Onsager's bound for 6 line charges in a round harmonic trap

6 classical line charges (or point vortices) move in a plane: 3 of kind A (charge q = 2, stiffness s = 1) and 3 of kind B (charge q = 1, stiffness s = 3). A pair at distance r has the energy −qq′ ln r, and the trap gives each particle qsρ²/2, where ρ is its distance from the centre. Enclose the lowest energy E₀.

Bounds are rounded outwards (lower ones down, upper ones up). Percentage gaps come from the printed bounds.

Onsager's idea is to smear each charge over a disc of radius a. By Newton's theorem that can only lower the repulsions, and it adds the self-energy q²(1/8 − ½ ln a). The result is a charged fluid, whose energy is convex in its density, so it can't lie below the fluid's equilibrium.

The fluid. A layer that encloses the charge y balances at ρ² = y/s, and adds (y/2)(1 − ln(y/s)) per unit charge, whose integral is y²(3/8 − ¼ ln(y/s)). Stiffer kinds lie inside, with empty gaps between them.
kind | y | ρ | energy
B | 0 to 3 | 0 to 1 | 3.375
A | 3 to 9 | 1.732 to 3 | −15.022
The total is −11.647.

Smearing also raises a particle's trap energy by (1/4)qsa². The two costs are least at a² = q/s, when the disc has the fluid's density, and then total q²(3/8 − ½ ln a). The table uses the unrounded a.
kind | a | cost each | cost in all
A | 1.4142 | 0.80685 | 2.421
B | 0.5774 | 0.64965 | 1.949
Subtracting 4.370 gives E₀ ≥ −16.02.

The best of 300 numerical descents gives −16.02 ≤ E₀ ≤ −14.34. Its particles lie at these ρ:
kind | fluid | crystal | 2a | median distance to the nearest particle of any kind
A | 1.73–3.00 | 3 at 2.22 | 2.83 | 1.99
B | 0.00–1.00 | 3 at 0.61 | 1.15 | 1.06

Overlapping discs account for under 0.1% of the gap (uncertified, from unrounded values): 6 AB pairs within 1.99, the closest at 1.99 (under 0.1%) and 3 BB pairs within 1.15, the closest at 1.06 (under 0.1%). The rest is the smeared crystal's energy above the fluid's. Relative to Σq² = 15, the gap is 11%. Other shapes, each at its best size, do no better:
smearing | lower bound | gap
hollow rings | −16.75 | 16%
Gaussian clouds | −16.31 | 13%
discs of one radius, 1 | −17.28 | 20%